A gap by homotopy, when a simple bound is too crude: one C–O π bond and two lone pairs of the anion O=C(O)[S-]

The anion CHO₂S⁻ (SMILES O=C(O)[S-], with its heavy atoms numbered from the left). It lies in the xy plane. Bond lengths in Å: O1–C 1.22. We keep 6 electrons in 7 localized RHF/6-31G orbitals, and freeze the other 34. Filled in the mean field: 1 = πz(O1–C), 2 = pz(S), 3 = p(S). Empty: 4 = πz*(O1–C), 5 = outer p(S), 6 = outer pz(S), 7 = outer pz(O1). Outer orbitals lie beyond the valence shells.
H = Σ h_pq E_pq + ½ Σ (pq|rs) (E_pq E_rs − δ_qr E_ps), where E_pq = a†_p↑ a_q↑ + a†_p↓ a_q↓. It is defined by its integrals rounded to whole millihartree, with h_pq = h_qp and (pq|rs) = (qp|rs) = (rs|pq). Only the (pq|pq) of at least 1 and the others of size 20 or more are shown.
h11 = −1826, h22 = −1785, h33 = −1766, h44 = −1482, h55 = −925, h66 = −938, h77 = −423, h12 = −62, h16 = −23, h17 = 174, h26 = 271, h35 = 268, h46 = 47, h67 = −63
(11|11) = 617, (11|22) = 231, (11|33) = 213, (11|44) = 468, (11|55) = 196, (11|66) = 198, (11|77) = 560, (22|22) = 422, (22|33) = 389, (22|44) = 299, (22|55) = 328, (22|66) = 359, (22|77) = 208, (33|33) = 452, (33|44) = 271, (33|55) = 371, (33|66) = 337, (33|77) = 194, (44|44) = 507, (44|55) = 237, (44|66) = 248, (44|77) = 406, (55|55) = 331, (55|66) = 298, (55|77) = 182, (66|66) = 330, (66|77) = 182, (77|77) = 552
(12|12) = 10, (14|14) = 125, (16|16) = 2, (17|17) = 107, (23|23) = 23, (24|24) = 49, (25|25) = 8, (26|26) = 60, (27|27) = 3, (34|34) = 3, (35|35) = 65, (36|36) = 8, (45|45) = 1, (46|46) = 14, (47|47) = 60, (56|56) = 16, (57|57) = 1, (67|67) = 3
(11|14) = 114, (11|17) = −125, (11|24) = −77, (11|26) = −20, (11|46) = 25, (11|47) = −87, (22|14) = −39, (22|24) = 47, (22|26) = −82, (22|35) = −76, (22|46) = −33, (33|14) = −32, (33|24) = 47, (33|26) = −79, (33|35) = −93, (33|46) = −32, (44|12) = 21, (44|14) = −28, (44|17) = −85, (44|24) = −74, (44|26) = −40, (44|35) = −33, (44|46) = 20, (55|14) = −23, (55|24) = 36, (55|26) = −55, (55|35) = −59, (55|46) = −23, (66|14) = −28, (66|24) = 43, (66|26) = −57, (66|35) = −58, (66|46) = −26, (77|14) = 124, (77|17) = −107, (77|24) = −63, (77|46) = 20, (77|47) = −88, (77|67) = −21
(12|14) = −32, (14|17) = −55, (14|47) = −73, (17|47) = 59, (24|26) = −21, (24|46) = −20, (26|35) = 46, (26|46) = 21

The aim is a proved window on the lowest singlet level of one symmetry, starting from an operator below H whose levels can be written down. The exact low levels and their states were computed first, by diagonalization. No proof relies on them, but they were used to pose the problem, and help to choose the symmetry, where to start, which bounds to try or keep and when to stop. A ket such as |2u2d000⟩ is the normalized, spin-adapted configuration with those occupations n1, n2, …, where u and d are single electrons that raise and lower the running spin by ½ (Condon–Shortley phases, creators in orbital order). Numbers are shown rounded, so 0.00 need not be exactly zero, and bounds are rounded outwards. Any number whose inputs aren't all shown comes from unrounded values, and a list of the lowest or largest may stop within a tie.

Setting up
Every term of H conserves the parity of n3 + n5. E₁ ≤ E₂ ≤ … are the levels of H on the 260 singlet configurations of 6 electrons with n3 + n5 even.
Measure energies from ⟨2220000|H|2220000⟩ = 2h11 + 2h22 + 2h33 + (11|11) + (22|22) + (33|33) + 4(11|22) + 4(11|33) + 4(22|33) − 2(12|12) − 2(23|23) = −2·1826 − 2·1785 − 2·1766 + 617 + 422 + 452 + 4·231 + 4·213 + 4·389 − 2·10 − 2·23 = −5997. The mean field of |2220000⟩, F_pq = h_pq + Σ_r n_r [(pq|rr) − ½(pr|rq)], has F11 = −331, F22 = −156, F33 = −133, F44 = 417, F55 = 792, F66 = 780, F77 = 1391, F12 = −66, F46 = −23, F47 = −84 and F67 = −74, with the rest at most 2 in size.
The lowest diagonal energies:
  |2220000⟩ at 0
  ⟨2u2d000|H|2u2d000⟩ = F44 − F22 − (22|44) + 2(24|24) = 417 + 156 − 299 + 2·49 = 372 (pz(S) → πz*)
  ⟨u22d000|H|u22d000⟩ = F44 − F11 − (11|44) + 2(14|14) = 417 + 331 − 468 + 2·125 = 530 (πz → πz*)
  |22u0d00⟩ at 684, |2u200d0⟩ at 697, |ud22000⟩ at 709

A trial state for E₁
Let ψ be the normalized lowest state in a trial space of selected configurations, with the mean μ (an upper bound), the residual r = (H − μ)ψ and the variance σ² = |r|². Select |2220000⟩. Then μ = 0.0 and σ² = 55800. Adding a configuration f, with residual r and Δ = H_ff − μ, should lower μ by the second-order gain √(Δ²/4 + r²) − Δ/2 ≈ r²/Δ. Each addition cancels its share of σ², but brings new residuals.
Candidates to add:
  |2200200⟩: r = 65, Δ = 1279, gain 3.3, share 8%
  |2uu0dd0⟩: r = 66, Δ = 1325.5, gain 3.3, share 8%
  |2022000⟩: r = 49, Δ = 977, gain 2.5, share 4%
  |2020020⟩: r = 60, Δ = 1308, gain 2.7, share 6%
  |0222000⟩ (πz² → πz*²): r = 125, Δ = 998, gain 15, share 28%
  |022u00d⟩ (πz² → πz* outer pz(O1)): r = −78, Δ = 1729, gain 3.5, share 11%
  |0220002⟩ (πz² → outer pz(O1)²): r = 107, Δ = 2587, gain 4.4, share 21%
Add all but |2022000⟩ and |2020020⟩, the best five of these for μ. Then μ = −28.7 and σ² = 14700. If the first level is E and the second is at least β > μ, then ⟨(H − E)(H − β)⟩ ≥ 0 gives Temple's bound E ≥ μ − σ²/(β − μ), whose last term is the loss.

Dropping every square
For any occupations ν, put ρ_pp = n_p − ν_p and, for p < q, ρ_pq = E_pq + E_qp. With a and b running over these pairs, H = c + Σ u_a ρ_a + W, where W = ½ Σ (a|b) ρ_a ρ_b and u_pq = h_pq + Σ_r [ν_r (pq|rr) − ½(pr|rq)]. Any part of W with a positive definite matrix is a sum of squares and can be dropped, as in Onsager's argument.
Take ν from |2220000⟩, so that u_pq = F_pq + ½ Σ_r (ν_r − 1)(pr|rq):
  u11 = −331 + ½(617 + 10 − 125 − 2 − 107) = −134.5
  u22 = −156 + ½(10 + 422 + 23 − 49 − 8 − 60 − 3) = 11.5
  u33 = −133 + ½(23 + 452 − 3 − 65 − 8) = 66.5
  u44 = 417 + ½(125 + 49 + 3 − 507 − 1 − 14 − 60) = 214.5
  u55 = 792 + ½(8 + 65 − 1 − 331 − 16 − 1) = 654
  u66 = 780 + ½(2 + 60 + 8 − 14 − 16 − 330 − 3) = 633.5
  u77 = 1391 + ½(107 + 3 − 60 − 1 − 3 − 552) = 1138
  u14 = 2 + ½(114 − 10 − 1 + 28 + 2 − 59) = 39
  u17 = −1 + ½(−125 − 4 + 73 + 2 + 107) = 25.5
  u24 = 2 + ½(−32 + 47 + 7 + 74 − 3 − 21 + 13) = 44.5
  u47 = −84 + ½(−55 + 2 + 5 + 1 + 88) = −63.5
  u12 = −66.5, u16 = −1.5, u26 = −6, u27 = −3, u35 = −19, u46 = −29.5, u67 = −69
There W has the mean ½ Σ (pq|pq)⟨ρ_pq²⟩ = 125 + 2 + 107 + 49 + 8 + 60 + 3 + 3 + 65 + 8 = 430, so c = −430. The rounded matrix (a|b) is positive definite, by an exact check, once 1 is added to each (pq|pq) with p < q. As ρ_pq² ≤ 4, this shows that W ≥ −½·1·4·21 = −42. That leaves the one-electron operator −359 + Σ u_pq E_pq. Rotating the orbitals within each symmetry to diagonalize u turns its diagonal into −168.3, 33.4, 65.9, 218.6, 654.6, 627.8 and 1151.4. The lowest fillings in this sector:
  2220000, one singlet: −359 − 2·168.3 + 2·33.4 + 2·65.9 = −497.0
  2121000, one singlet: −496.98 − 33.4 + 218.65 = −311.7
  2202000, one singlet: −497.0 − 2·65.9 + 2·218.65 = −191.5
  2022000, one singlet: −497.0 − 2·33.4 + 2·218.65 = −126.5
  1221000, one singlet: −497.0 + 168.3 + 218.6 = −110.1
  1122000, one singlet: −497.0 + 168.3 − 33.4 + 2·218.65 = 75.2
  2210100, one singlet: −497.0 − 65.9 + 654.6 = 91.7
So E₁ ≥ −497, E₂ ≥ −312, E₅ ≥ −111 and E₆ ≥ 75. With β = −312, which isn't above μ, there's no bound yet.

Putting the squares back gradually
Call that one-electron operator B. As V = H − B ≥ 0, every level of H(s) = B + sV rises with s. So start from a level of B that is high enough, and raise s, so that the level below rises towards it. A lower bound on that level there holds for all larger s, which leaves one level fewer to follow (Goerisch's and Plum's homotopy).
The eigenvalues θ₁ ≤ θ₂ ≤ … of H in a trial space of selected configurations (Ritz values) bound the levels from above. Their unit vectors φ_k, with the largest coefficient positive, have residuals r_k = (H − θ_k)φ_k outside that space. Lehmann's bound is Temple's for m states at once. If level m + 1 is at least β > θ_m, then levels 1 to m are at least the eigenvalues, in order, of the matrix L_kl = θ_k δ_kl − r_k·r_l/√((β − θ_k)(β − θ_l)). For every s, select the 222 configurations with at most four electrons moved from |2220000⟩. Each bound is L's top eigenvalue. At each stage, scan all the remaining s up to 1, in steps of 0.02, and take the one with the highest bound plus 15s, which favours long steps. The rows show that s, up to two others near it and the one nearest the estimate. The homotopy was run from each of B's levels 3 to 8, in each of three trial spaces. The run below was picked, among those of at most four stages that raise s at least twice, for a wide gap at a low cost.
At s = 0, θ₅ = −110 belongs to 0.88|u22d000⟩ + 0.34|2u2d000⟩ + …, in which ⟨V⟩ = 671. So it should reach β = 75 near s = 185/671 = 0.28. From the scan:
  s = 0.14: θ₅ = 13.8, L55 = 13.8 − 0.237/61.2 = 13.8, level 5 ≥ 13
  s = 0.2: θ₅ = 73.1, L55 = 73.07 − 0.548/1.93 = 72.8, level 5 ≥ 72
  s = 0.24: θ₅ = 112.5, too far
  s = 0.28: θ₅ = 151.7, too far
Take s = 0.2, so E₅ ≥ 72.
At s = 0.2, θ₄ = 41 belongs to 0.98|2202000⟩ + 0.11|220u00d⟩ + …, in which ⟨V⟩ = 1139. So it should reach β = 72 near s = 0.2 + 31/1139 = 0.23. From the scan:
  s = 0.2: θ₄ = 41.1, L44 = 41.1 − 0.972/30.9 = 41.1, level 4 ≥ 41
  s = 0.22: θ₄ = 63.9, L44 = 63.87 − 1.51/8.13 = 63.7, level 4 ≥ 63
Take s = 0.22, so E₄ ≥ 63.
At s = 0.22, θ₃ = 25 belongs to 0.84|u22d000⟩ + 0.36|ud22000⟩ + …, in which ⟨V⟩ = 604. So it should reach β = 63 near s = 0.22 + 38/604 = 0.28. From the scan:
  s = 0.22: θ₃ = 24.8, L33 = 24.8 − 0.516/38.2 = 24.8, level 3 ≥ 24
  s = 0.24: θ₃ = 36.9, L33 = 36.86 − 0.705/26.1 = 36.8, level 3 ≥ 36
  s = 0.28: θ₃ = 60.7, L33 = 60.69 − 1.25/2.31 = 60.15, level 3 ≥ 60
Take s = 0.28, so E₃ ≥ 60.
At s = 0.28, θ₂ = −123 belongs to 0.91|2u2d000⟩ − 0.37|u22d000⟩ + …, in which ⟨V⟩ = 604. So it should reach β = 60 near s = 0.28 + 183/604 = 0.58. From the scan:
  s = 0.52: θ₂ = 13.2, L22 = 13.2 − 13.1/46.8 = 12.9, level 2 ≥ 12
  s = 0.58: θ₂ = 45.0, L22 = 45.0 − 19.7/15.0 = 43.7, level 2 ≥ 43
  s = 0.6: θ₂ = 55.4, L22 = 55.41 − 22.4/4.59 = 50.5, level 2 ≥ 50
  s = 0.64: θ₂ = 76.1, too far
Take s = 0.6, so E₂ ≥ 50.

Closing the window on E₁
With β = 50, E₁ ≥ −28.7 − 14700/78.7 = −216. From here, aim for a window of at most 2 on E₁.

Improving the trial state for E₁
The largest |r| are 56 on |2020020⟩, 48 on |2ud0ud0⟩ and 47 on |2022000⟩. Totals above each cut:
  above 20: nine configurations, gain 10, share 83%
  above 10: 15 configurations, gain 11, share 91%
  above 5: 34 configurations, gain 12, share 98%
  above 3: 46 configurations, gain 12, share 99.1%
This step's goal is to bring the window on E₁ below 1.8. Of the cuts on |r| that were tried (50, 30, 20, 10, 5, 3 and 2), take the highest that meets the goal. Add all above 2, and then any whose new residuals are above it, which takes the trial space from six to 100 configurations. Then μ = −41.05 and σ² = 81.4. So E₁ ≥ −41.048 − 81.4/91.05 = −41.95.

Result
So E₁ lies in [−41.95, −41.04], a window of 0.91. Diagonalization gives E₁ = −41.079 and E₂ = 252 (computed).

A second case: 5 electrons in a doublet, with the same Hamiltonian

The aim is a proved window on the lowest doublet level of one symmetry, starting from an operator below H whose levels can be written down. Again the exact levels and states were used to pose the problem, and help to choose the symmetry, where to start, which bounds to try or keep and when to stop.

Setting up
Every term of H conserves the parity of n3 + n5. E₁ ≤ E₂ ≤ … are the levels of H on the 240 doublet configurations of 5 electrons with n3 + n5 odd.
Measure energies from ⟨22u0000|H|22u0000⟩ = 2h11 + 2h22 + h33 + (11|11) + (22|22) + 4(11|22) + 2(11|33) + 2(22|33) − 2(12|12) − (23|23) = −2·1826 − 2·1785 − 1766 + 617 + 422 + 4·231 + 2·213 + 2·389 − 2·10 − 23 = −5864. The mean field of |22u0000⟩ has F11 = −544, F22 = −533.5, F33 = −359, F44 = 147.5, F55 = 453.5, F66 = 447, F77 = 1197, F12 = −68.5, F14 = 33.5, F24 = −41.5, F26 = 75.5, F35 = 45.5, F47 = −93 and F67 = −79, with the rest at most 11 in size.
The lowest diagonal energies:
  |22u0000⟩ at 0
  ⟨u2du000|H|u2du000⟩ = F44 − F11 − (11|44) + ½(14|14) = 147.5 + 544 − 468 + ½·125 = 286 (πz → πz*)
  ⟨u2ud000|H|u2ud000⟩ = F44 − F11 − (11|44) + 1.5(14|14) + (34|34) = 147.5 + 544 − 468 + 1.5·125 + 3 = 414
  |2udu000⟩ at 441, |2uud000⟩ at 447, |2ud00u0⟩ at 686

A trial state for E₁
Select |22u0000⟩. Then μ = 0.0 and σ² = 72900.
Candidates to add:
  |2200u00⟩ (p(S) → outer p(S)): r = 92, Δ = 700, gain 12, share 12%
  |2uud000⟩: r = 46.5, Δ = 447, gain 4.8, share 3%
  |2uu00d0⟩ (pz(S) → outer pz(S)): r = −89, Δ = 708, gain 11, share 11%
  |2ud00u0⟩: r = −59, Δ = 686, gain 5.0, share 5%
  |u2ud000⟩: r = −40.4, Δ = 414, gain 3.9, share 2%
  |02u2000⟩ (πz² → πz*²): r = 125, Δ = 885, gain 17, share 21%
  |02uu00d⟩: r = −67, Δ = 1660, gain 2.7, share 6%
  |02u0002⟩ (πz² → outer pz(O1)²): r = 107, Δ = 2625, gain 4.4, share 16%
Add all but |2ud00u0⟩, |02uu00d⟩ and |02u0002⟩, the best five of these for μ. Then μ = −50.76 and σ² = 27900. Choosing by gain gives μ = −45.8, σ² = 31100. Choosing by share gives μ = −43.7, σ² = 24000.

Dropping every square
Take ν from |22u0000⟩, so that u_pq = F_pq + ½ Σ_r (ν_r − 1)(pr|rq):
  u11 = −544 + ½(617 + 10 − 125 − 2 − 107) = −347.5
  u22 = −533.5 + ½(10 + 422 − 49 − 8 − 60 − 3) = −377.5
  u33 = −359 + ½(23 − 3 − 65 − 8) = −385.5
  u44 = 147.5 + ½(125 + 49 − 507 − 1 − 14 − 60) = −56.5
  u55 = 453.5 + ½(8 − 1 − 331 − 16 − 1) = 283
  u66 = 447 + ½(2 + 60 − 14 − 16 − 330 − 3) = 296.5
  u77 = 1197 + ½(107 + 3 − 60 − 1 − 3 − 552) = 944
  u14 = 33.5 + ½(114 − 10 + 28 + 2 − 59) = 71
  u17 = 11 + ½(−125 − 4 + 73 + 2 + 107) = 37.5
  u24 = −41.5 + ½(−32 + 47 + 74 − 3 − 21 + 13) = −2.5
  u35 = 45.5 + ½(−4 + 1 + 59 + 1) = 74
  u47 = −93 + ½(−55 + 2 + 5 + 1 + 88) = −72.5
  u12 = −68.5, u16 = −4.5, u26 = 73, u27 = −2, u46 = 2.5, u67 = −74
There W has the mean ½ Σ (pq|pq)⟨ρ_pq²⟩ = 125 + 2 + 107 + ½·23 + 49 + 8 + 60 + 3 + ½·3 + ½·65 + ½·8 = 403.5, so c = −403.5. The rounded matrix (a|b) is positive definite, by an exact check, once 1 is added to each (pq|pq) with p < q. As ρ_pq² ≤ 4, this shows that W ≥ −½·1·4·21 = −42. That leaves the one-electron operator 1390 + Σ u_pq E_pq. Rotating the orbitals within each symmetry to diagonalize u turns its diagonal into −310.3, −442.2, −393.6, −43.1, 291.1, 296.1 and 958.4. The lowest fillings in this sector:
  2210000, one doublet: 1390 − 2·310.3 − 2·442.2 − 393.6 = −508.6
  1211000, two doublets: −508.6 + 310.3 − 43.1 = −241.4
  2111000, two doublets: −508.6 + 442.24 − 43.06 = −109.4
  0220100, one doublet: −508.6 + 2·310.26 − 393.6 + 291.1 = 9.4
  0212000, one doublet: −508.6 + 2·310.3 − 2·43.1 = 25.8
So E₁ ≥ −509, E₂ ≥ −242, E₅ ≥ −110 and E₆ ≥ 9. With β = −242, which isn't above μ, there's no bound yet.

Putting the squares back gradually
For every s, select the 231 configurations with at most four electrons moved from |22u0000⟩. The homotopy was run from each of B's levels 3 to 8, in each of three trial spaces. The run below was picked, among those of at most four stages that raise s at least twice, for a wide gap at a low cost. A run with more stages reached β = 52 (computed).
At s = 0, θ₅ = −109 belongs to 0.63|2uud000⟩ + 0.50|u2ud000⟩ + …, in which ⟨V⟩ = 616. So it should reach β = 9 near s = 118/616 = 0.19. From the scan:
  s = 0.12: θ₅ = −36.3, L55 = −36.3 − 0.0893/45.3 = −36.3, level 5 ≥ −37
  s = 0.18: θ₅ = −0.3, L55 = −0.31 − 0.216/9.31 = −0.3, level 5 ≥ −1
  s = 0.2: θ₅ = 11.6, too far
  s = 0.22: θ₅ = 23.4, too far
Take s = 0.18, so E₅ ≥ −1.
At s = 0.18, θ₄ = −29 belongs to 0.67|2udu000⟩ + 0.45|u2du000⟩ + …, in which ⟨V⟩ = 451. So it should reach β = −1 near s = 0.18 + 28/451 = 0.24. From the scan:
  s = 0.18: θ₄ = −29.1, L44 = −29.1 − 0.0918/28.1 = −29.1, level 4 ≥ −30
  s = 0.22: θ₄ = −11.0, L44 = −10.95 − 0.115/9.95 = −11.0, level 4 ≥ −11
  s = 0.24: θ₄ = −1.9, L44 = −1.865 − 0.129/0.865 = −2.01, level 4 ≥ −3
Take s = 0.24, so E₄ ≥ −3.
At s = 0.24, θ₃ = −85 belongs to 0.61|2uud000⟩ − 0.49|u2ud000⟩ + …, in which ⟨V⟩ = 600. So it should reach β = −3 near s = 0.24 + 82/600 = 0.38. From the scan:
  s = 0.26: θ₃ = −73.4, L33 = −73.4 − 0.393/70.4 = −73.4, level 3 ≥ −74
  s = 0.3: θ₃ = −50.0, L33 = −50.04 − 0.555/47.0 = −50.05, level 3 ≥ −51
  s = 0.38: θ₃ = −5.1, L33 = −5.1 − 1.21/2.10 = −5.7, level 3 ≥ −6
Take s = 0.38, so E₃ ≥ −6.
At s = 0.38, θ₂ = −68 belongs to 0.74|u2du000⟩ − 0.45|u2ud000⟩ + …, in which ⟨V⟩ = 424. So it should reach β = −6 near s = 0.38 + 62/424 = 0.53. From the scan:
  s = 0.4: θ₂ = −59.5, L22 = −59.5 − 0.345/53.5 = −59.5, level 2 ≥ −60
  s = 0.48: θ₂ = −26.3, L22 = −26.3 − 0.658/20.3 = −26.3, level 2 ≥ −27
  s = 0.52: θ₂ = −10.0, L22 = −10.01 − 0.883/4.01 = −10.2, level 2 ≥ −11
Take s = 0.52, so E₂ ≥ −11.

Closing the window on E₁
With β = −11, E₁ ≥ −50.76 − 27900/39.76 = −753. From here, aim for a window of at most 2 on E₁.

Improving the trial state for E₁
The largest |r| are 84 on |02u0002⟩, 63 on |02uu00d⟩ and 48 on |2ud00u0⟩. Totals above each cut:
  above 20: 14 configurations, gain 18, share 88%
  above 10: 23 configurations, gain 19, share 94%
  above 5: 46 configurations, gain 20, share 98%
  above 3: 66 configurations, gain 20, share 99.6%
This step's goal is to bring the window on E₁ below 1.8. Of the cuts on |r| that were tried (50, 30, 20, 10, 5, 3 and 2), take the highest that meets the goal. Add all above 2, and then any whose new residuals are above it, which takes the trial space from six to 122 configurations. Then μ = −71.54 and σ² = 62.4. So E₁ ≥ −71.536 − 62.4/60.5 = −72.57.

Result
So E₁ lies in [−72.57, −71.53], a window of 1.04. Diagonalization gives E₁ = −71.562 and E₂ = 172 (computed).